The mixture A₂₀B in a one-dimensional trap, with contact forces

20 bosons A of mass 6 and one particle B of mass 1 move in ℝ, each with p²/2m + ½mx² (ħ = ω = 1). A pair at distance r has V = −0.2δ(r) for AA and V = 0.1δ(r) for AB. E is the ground-state energy.

Bounds, including those on the pairs' levels, are rounded outwards (lower ones down, upper ones up). The gap and its percentage come from the printed numbers.

The total mass is 120 + 1 = 121. Post's identity makes H − 1/2 a sum of pair terms ½wp² + ½kr² + V, with k = mm′/121 and w = (m + m′)²/(121mm′). For gδ(r) the lowest level is η√(wk), where 2Γ(¾ − η/2)/Γ(¼ − η/2) = −γ and γ = g/(w³k)^¼.
pair | number | k | w | √(wk) | γ | η | level ≥
AA | 190 | 36/121 | 4/121 | 0.09917 | −3.49297 | −6.0802 | −0.6030
AB | 20 | 6/121 | 49/726 | 0.05785 | 1.600 | 1.0220 | 0.0591
So E ≥ 0.5 − 190 × 0.6030 + 20 × 0.0591 = −112.8880.

The internal kinetic energy of A₂₀ can be reshared, since any normalized mix of pᵢ − P/N, pⱼ − P′/N′ and two species' relative momentum is conjugate to r, with P and P′ their total momenta. A share s from N bosons of total mass M gives like pairs w = 4s/M, and n unlike pairs √w = Σ√(s(N − 1)²/Mn) + √((M + M′)²/121MM′n). A gives 0.999 (was 120/121) to AA and 0.001 (was 1/121) to AB (7 ms to optimize).
pair | w, rounded down | √(wk) | γ | η | level ≥
AA | 0.999 × 1/30 ≥ 0.033300 | 0.09954 | −3.4739 | −6.0135 | −0.5986
AB | [√(0.001 × 361/2400) + √(121/2400)]² ≥ 0.056074 | 0.05273 | 1.839 | 1.0608 | 0.0559
Now E ≥ 0.5 − 190 × 0.5986 + 20 × 0.0559 = −112.1160.

From above take exp(−½Σar²), with a = 4.6 for AA and 0.024 for AB. A pair has ⟨r²⟩ = (1/2)R and ⟨δ⟩ = 1/√(πR), where R is its resistance in a network of conductances a. Modes within A have stiffness 20 × 4.6 + 1 × 0.024 = 92.024. Energies are rounded up.
pair | R | (1/4)a(1/m + 1/m′) | (1/4)kR | ⟨V⟩ | all such pairs
AA | 2/92.024 ≈ 0.02173 | 0.3834 | 0.0017 | −0.7654 | −72.2570
AB | (19/20)/92.024 + 1/0.4800 ≈ 2.094 | 0.0070 | 0.0260 | 0.0390 | 1.4400
With the centre of mass, E ≤ −70.3170.

So −112.1160 ≤ E ≤ −70.3170. The gap 41.7990 is 29% of the trial state's Σ|⟨V⟩| = 146, and resharing gained little. Gaussians of the unrounded widths overshoot the reshared levels by totals of 41.4105 for AA and 0.3159 for AB, leaving 0.0726 for the trial state's extra kinetic energy and rounding. Attraction wins, as E is below the free 10.5. Without the trap this state has internal energy −71.660 or less, so some of the atoms bind by themselves.

Changing only AB gives:
V for AB | A's share to AB | Post | reshared | upper
−0.1δ(r) | 0.001 | −115.456 | −114.948 | −72.916
0.05δ(r) | 0.001 | −113.104 | −112.316 | −70.766
0.2δ(r) | 0.001 | −112.678 | −111.932 | −69.636